Ising model on the trellis lattice: how to share the energy among clusters

The infinite trellis lattice has sites (0,0), (0,1), repeated with periods (2,0) and (1,2), with metric R² = x² + 3y². Each site has a spin σ = ±1, and H = Σ J σᵢσⱼ, counting each pair once, with couplings labelled by symmetry class.

class | R² | example | pairs per site
1 | 3 | (0,0) to (0,1) | 1/2
2 | 4 | (1,−1) to (0,0) | 1
2′ | 4 | (0,0) to (2,0) | 1
4 | 12 | (3,−1) to (0,0) | 1

Bound the ground-state energy per site, E₀, for (J₁, J₂, J₂′, J₄) = (3, 2, 3, 3), (−5, −3, 2, 5) and (4, 1, 2, −1).

With spatial averages C = ⟨σᵢσⱼ⟩, the energy per site is E = (1/2)J₁C₁ + J₂C₂ + J₂′C₂′ + J₄C₄. If a cluster's energy ε averages to E over its symmetry images, then E₀ ≥ min ε. Equal shares divide each coefficient by the number of such terms in the cluster. Optimized shares, from a linear program, move weight between terms that are congruent under the lattice's symmetries. Consistent marginals also allow differences of congruent products that are not in H, which average to zero too. Every bound is checked exactly on all states. The clusters need not be nested, and a site's letter also stands for its value.

sites | cluster | terms in C₁, C₂, C₂′, C₄ | states up to symmetry
4 | a (3,−1), b (0,0), c (2,0), d (0,1) | 1, 1, 1, 1 | 16
8 | a (−1,−1), b (3,−1), c (0,0), d (2,0), e (0,1), f (2,1), g (−1,2), k (3,2) | 2, 4, 2, 4 | 76
10 | a (−1,−1), b (1,−1), c (−2,0), d (0,0), e (2,0), f (−2,1), g (0,1), k (2,1), l (−1,2), m (1,2) | 3, 8, 6, 4 | 288
11 | a (−2,0), b (0,0), c (2,0), d (4,0), e (−2,1), f (0,1), g (2,1), k (4,1), l (−1,2), m (1,2), o (3,2) | 4, 6, 8, 4 | 1056

The 4-site cluster can be checked by hand. The table below lists its states up to symmetry and a flip of all spins, with their sums of the terms in C₁, C₂, C₂′, C₄, and their energies.
For (3, 2, 3, 3), equal shares for (C₁, C₂, C₂′, C₄) are (3/2, 2, 3, 3), which gives ε₁ ≥ −11/2.
For (−5, −3, 2, 5), equal shares are (−5/2, −3, 2, 5), which gives ε₂ ≥ −25/2.
For (4, 1, 2, −1), equal shares are (2, 1, 2, −1), which gives ε₃ ≥ −6.

abcd | sums of its terms | 2ε₁ | 2ε₂ | ε₃
++++ | 1, 1, 1, 1 | 19 | 3 | 4
+++− | −1, 1, 1, 1 | 13 | 13 | 0
++−+ | 1, −1, −1, 1 | −1 | 7 | −2
++−− | −1, −1, −1, 1 | −7 | 17 | −6
+−++ | −1, 1, −1, −1 | −11 | −15 | −2
+−+− | 1, 1, −1, −1 | −5 | −25 | 2
+−−+ | −1, −1, 1, −1 | −7 | 5 | 0
+−−− | 1, −1, 1, −1 | −1 | −5 | 4

For (3, 2, 3, 3), take σ = −1 only where 2x + 3y ≡ 0, 1, 2 mod 6 (6-site cell). Its moments (C₁, C₂, C₂′, C₄) are (−1, 1/3, −1/3, −1), so E₀ ≤ −29/6. The table gives a lowest state of each cluster under equal shares, and its lower bounds. Gaps, in brackets, are relative to the ordering energy (a uniformly random configuration’s energy minus this one’s), 29/6. Consistent marginals gain nothing over optimized shares on these clusters. An entry “same” repeats the bound to its left.

sites | lowest state | equal | optimized
4 | +−++ | −11/2 (14%) | same
8 | +−+−−+−+ | −11/2 (14%) | same
10 | ++−+−+−+−− | −11/2 (14%) | −29/6
11 | +−−+−++−−+− | −16/3 (10%) | −29/6

So E₀ = −29/6. On 10 sites equal shares pick ++−+−+−+−−, which, averaged over the cluster's symmetries, gives ⟨cd⟩ = −1 but ⟨ab⟩ = 1, although these are congruent.

For (−5, −3, 2, 5), take σ = −1 only where x ≡ 0, 1, 2 mod 6 (12-site cell). Its moments are (1, 1/3, −1/3, −1), so E₀ ≤ −55/6. Gaps, in brackets, are relative to the ordering energy, 55/6. Consistent marginals gain nothing over optimized shares on these clusters.

sites | lowest state | equal | optimized
4 | +−+− | −25/2 (36%) | same
8 | +−+−+−+− | −25/2 (36%) | same
10 | +−++−++−+− | −29/3 (5.5%) | −55/6
11 | +−−++−−++−+ | −19/2 (3.6%) | −55/6

So E₀ = −55/6.

For (4, 1, 2, −1), take σ = −1 only where 2x − y ≡ 0, 3 mod 8 (4-site cell). Its moments are (−1, 0, −1, 0), so E₀ ≤ −4. Gaps, in brackets, are relative to the ordering energy, 4. Consistent marginals gain nothing over optimized shares on these clusters.

sites | lowest state | equal | optimized
4 | ++−− | −6 (50%) | same
8 | +−−++−−+ | −6 (50%) | same
10 | +−−+++−−−+ | −25/6 (4.2%) | −4
11 | +−−+−++−+−+ | −13/3 (8.3%) | −4

So E₀ = −4.

The linear programs for the two largest clusters took 0.09 s on 10 sites and 0.5 s on 11 sites.